Order of two Bloch levels at Γ in a body-centred cubic lattice with space group I4̄3d

A particle in the infinite continuum has H = −∇² + V, with

V = −1.5 C₁ + C₂
C₁ = cos(2x + 2y) + cos(2x − 2y) + cyclic
C₂ = sin 3x cos y + cos 3x sin z + cyclic

Lengths are in units of a/2π and energies of (2πħ/a)²/2m, for a cube of side a. Reciprocal vectors G = (h, j, l) have integer entries with h + j + l even, and |G|² = h² + j² + l².

At Bloch vector k = (0, 0, 0), sector A is even under (x, y, z) → (y + π/2, x + π/2, z + π/2) and (x, −y, −z + π). Sector B is even under (−z + π, x, −y), and odd under (z + π/2, y + π/2, x + π/2). Bound their lowest levels, E_A and E_B, and Δ = E_B − E_A. “+ cyclic” adds the two images, under x → y → z → x, of all the terms before it in its sum.

Bounds are rounded outwards (lower ones down, upper ones up). Percentages and bounds on Δ come from the printed numbers.

Term by term V ≥ −(1.5×6 + 1×6) = −15, and subdividing the cell proves V ≥ v = −9.91.

Sector A has symmetrized waves of kinetic energy 0, 2, 4, …, of which 23 are needed.

function | kinetic energy t | mean square
f₁ = 1 | 0 | 1
f₂ = cos 2x sin y cos z + cos x cos 2y sin z | 6 | 1/4
f₃ = sin x cos y cos 2z | 6 | 1/8
f₄ = cos 2x cos 2y | 8 | 1/4
f₅ = cos 2x cos 2z + cos 2y cos 2z | 8 | 1/2
f₆ = sin 3x cos y + sin x cos 3y | 10 | 1/2
f₇ = cos 3x sin z + sin 3y cos z | 10 | 1/2
f₈ = cos x sin 3z + sin y cos 3z | 10 | 1/2
f₉ = cos 3x cos 2y sin z − cos 2x sin 3y cos z | 14 | 1/4
f₁₀ = sin 3x cos y cos 2z − sin x cos 3y cos 2z | 14 | 1/4
f₁₁ = cos 4x + cos 4y | 16 | 1
f₁₂ = cos 4z | 16 | 1/2
f₁₃ = sin 3x cos 3y cos 2z | 22 | 1/8
f₁₄ = cos 3x cos 2y sin 3z + cos 2x sin 3y cos 3z | 22 | 1/4
f₁₅ = cos 4x cos 2y cos 2z + cos 2x cos 4y cos 2z | 24 | 1/4
f₁₆ = cos 2x cos 2y cos 4z | 24 | 1/8
f₁₇ = cos 5x sin z − sin 5y cos z | 26 | 1/2
f₁₈ = cos x sin 5z − sin y cos 5z | 26 | 1/2
f₁₉ = sin 5x cos y cos 2z + sin x cos 5y cos 2z | 30 | 1/4
f₂₀ = cos 2x sin y cos 5z + cos x cos 2y sin 5z | 30 | 1/4
f₂₁ = cos 4x cos 4z + cos 4y cos 4z | 32 | 1/2
f₂₂ = cos 5x sin 3z + sin 5y cos 3z | 34 | 1/2
f₂₃ = cos 3x sin 5z + sin 3y cos 5z | 34 | 1/2

C₁f₁ = 2 f₄ + 2 f₅
C₂f₁ = f₆ + f₇ + f₈
Vf₁ = −3 f₄ − 3 f₅ + f₆ + f₇ + f₈
C₁f₅ = f₁ + 2 f₄ + f₅ + (1/2) f₁₁ + f₁₂ + f₁₅ + 2 f₁₆ + (1/2) f₂₁
C₂f₅ = (1/2) f₂ + f₃ + (1/4) f₇ + (1/4) f₈ − (1/2) f₉ + (1/2) f₁₀ + f₁₃ + (1/2) f₁₄ − (1/4) f₁₇ + (1/4) f₁₈ + (1/2) f₁₉ + (1/2) f₂₀ + (1/4) f₂₂ + (1/4) f₂₃
Vf₅ = −1.5 f₁ + 0.5 f₂ + f₃ − 3 f₄ − 1.5 f₅ + 0.25 f₇ + 0.25 f₈ − 0.5 f₉ + 0.5 f₁₀ − 0.75 f₁₁ − 1.5 f₁₂ + f₁₃ + 0.5 f₁₄ − 1.5 f₁₅ − 3 f₁₆ − 0.25 f₁₇ + 0.25 f₁₈ + 0.5 f₁₉ + 0.5 f₂₀ − 0.75 f₂₁ + 0.25 f₂₂ + 0.25 f₂₃

So f₁ has energy θ = 0, and squared couplings (after normalization) w₄ = 3²/4 = 2.25, w₅ = 3²/2 = 4.5, w₆ = 1²/2 = 0.5, w₇ = 1²/2 = 0.5 and w₈ = 1²/2 = 0.5. Orthogonal to f₁ and f₅, H ≥ t + v ≥ 2 − 9.91 = −7.91. So E = −7.92 is a lower bound if the Schur complement of H − E on f₁ and f₅ is nonnegative. Each other function lowers that by at most the product of its couplings over t + v − E, which leaves [[a, b], [b, c]], with
a = 7.92 − 2.25/6.01 − 1.5/8.01 ≥ 7.358
c = 7.21 − 0.1875/4.01 − 2.25/6.01 − 0.0625/8.01 − 0.125/12.01 − 1.6875/14.01 − 0.1875/20.01 − 1.6875/22.01 − 0.0625/24.01 − 0.125/28.01 − 0.28125/30.01 − 0.0625/32.01 ≥ 6.545
|b| = |−1.5 − 2.25/6.01 − 0.25/8.01| ≤ 1.906
As a > 0 and ac ≥ b², E_A ≥ −7.92. From above, f₁ + u f₅ has energy (−3 u + 3.25 u²)/(1 + 0.5 u²), and u = 0.42 gives E_A ≤ −0.63.

Sector B starts at t = 2, 4, 10, …, of which ten are needed.

function | t | mean square
g₁ = sin(x + y) + sin(x − y) + cyclic | 2 | 3
g₂ = cos 2x + cos 2y + cos 2z | 4 | 3/2
g₃ = sin 3x cos y − cos 3x sin z + cyclic | 10 | 3/2
g₄ = cos 2x cos 2y cos 2z | 12 | 1/8
g₅ = sin 3x sin 2y cos z + cos 3x sin y sin 2z + cyclic | 14 | 3/4
g₆ = cos 3x cos 2y sin z + sin 3x cos y cos 2z + cyclic | 14 | 3/4
g₇ = sin 4x cos y sin z + cyclic | 18 | 3/8
g₈ = sin(3x + 3y) + sin(3x − 3y) + cyclic | 18 | 3
g₉ = cos 4x cos 2y + cos 4x cos 2z + cyclic | 20 | 3/2
g₁₀ = sin 5x cos y + cos 5x sin z + cyclic | 26 | 3/2

C₁g₁ = −(1/2) g₁ + g₃ + 2 g₆ + (1/2) g₈
C₂g₁ = g₂ + g₅ + 2 g₇ − (1/2) g₉
Vg₁ = 0.75 g₁ + g₂ − 1.5 g₃ + g₅ − 3 g₆ + 2 g₇ − 0.75 g₈ − 0.5 g₉
C₁g₂ = 2 g₂ + 6 g₄ + g₉
C₂g₂ = (1/2) g₁ + (1/2) g₃ + g₆ + (1/2) g₈ + (1/2) g₁₀
Vg₂ = 0.5 g₁ − 3 g₂ + 0.5 g₃ − 9 g₄ + g₆ + 0.5 g₈ − 1.5 g₉ + 0.5 g₁₀

Here θ = 2 + 0.75 = 2.75, and w₂ = 1²/2 = 0.5, w₃ = 1.5²/2 = 1.125, w₅ = 1²/4 = 0.25, w₆ = 3²/4 = 2.25, w₇ = 2²/8 = 0.5, w₈ = 0.75² = 0.5625 and w₉ = 0.5²/2 = 0.125. Keeping g₁ and g₂, with E = −1.71 below 10 − 9.91:
a = 4.46 − 1.125/1.8 − 2.5/5.8 − 1.0625/9.8 − 0.125/11.8 ≥ 3.284
c = 1.355 − 0.125/1.8 − 3.375/3.8 − 0.25/5.8 − 0.25/9.8 − 1.125/11.8 − 0.125/17.8 ≥ 0.226
|b| = |0.5 + 0.375/1.8 + 0.75/5.8 + 0.375/9.8 − 0.375/11.8| ≤ 0.845
As a > 0 and ac ≥ b², E_B ≥ −1.71. From above, g₁ + u g₂ has energy (2.75 + u + 0.5 u²)/(1 + 0.5 u²), and u = −4 gives E_B ≤ 0.75.

So far −1.08 ≤ Δ ≤ 8.67, which leaves the order open. Now let P project on a sector's n functions of least kinetic energy, listed above or not. Ritz's upper bound ignores the rest. Schur's lower bound keeps the couplings to them, but lowers V to −9.91 among them. Aronszajn's lowers W = V + 9.91 ≥ 0 to WP(PWP)⁻¹PW, and also bounds the second level, which Temple's inequality needs.

sector | n | Ritz (upper) | Schur | Aronszajn | Temple | (upper − best lower)/splitting | time
A | 1 | 0.00 | −7.92 | −7.92 | no bound | 688% | 4 ms
A | 3 | 0.00 | −3.98 | −3.94 | no bound | 342% | 4 ms
A | 7 | 0.00 | −3.93 | −3.37 | no bound | 293% | 4 ms
A | 18 | −1.29 | −1.49 | −1.46 | −1.90 | 15% | 5 ms
A | 43 | −1.388 | −1.407 | −1.406 | −1.509 | 1.6% | 9 ms
A | 98 | −1.40161 | −1.40184 | −1.40183 | −1.40456 | 0.019% | 31 ms
A | 218 | −1.40179891 | −1.40179935 | −1.40179934 | −1.40180897 | 3.7×10⁻⁵% | 0.1 s
B | 1 | 2.75 | −5.98 | −5.93 | no bound | 754% | 4 ms
B | 3 | 0.69 | −1.53 | −1.11 | −10.94 | 156% | 4 ms
B | 7 | 0.04 | −0.46 | −0.39 | −2.12 | 37% | 4 ms
B | 16 | −0.238 | −0.254 | −0.253 | −0.392 | 1.3% | 4 ms
B | 36 | −0.25005 | −0.25035 | −0.25034 | −0.25505 | 0.025% | 7 ms
B | 80 | −0.25030204 | −0.25030236 | −0.25030235 | −0.25031181 | 2.7×10⁻⁵% | 16 ms

Hence 1.15149656 ≤ Δ ≤ 1.15149730, and A is lower. Among all the levels at this k (uncertified), E_A is band 1 and E_B is band 8.

First-order perturbation theory gives Δ = 2.75. Second order gives 0 − 6.75/8 − 1.5/10 ≈ −0.994 for A, which is provably too high, by about 35% of |Δ|. For B it gives 2.75 − 0.5/2 − 1.125/8 − 2.5/12 − 1.0625/16 − 0.125/18 ≈ 2.078, which is provably too high, by about 202% of |Δ|.

Against E_A ≈ −1.40, at n = 7 the Ritz value, 0.01, is 1.41 too high and the Schur bound, −3.93, is 2.53 too low. The omitted part of the state has mean kinetic energy 8.6 and mean potential −4.2 (uncertified), where the bound assumes −9.91. Giving every omitted function the least of their kinetic energies, 8, makes the Schur bound −4.11, which multiplies its error by 1.1. Using the floor −15 instead makes the Schur bound −7.97, which multiplies its error by 2.6.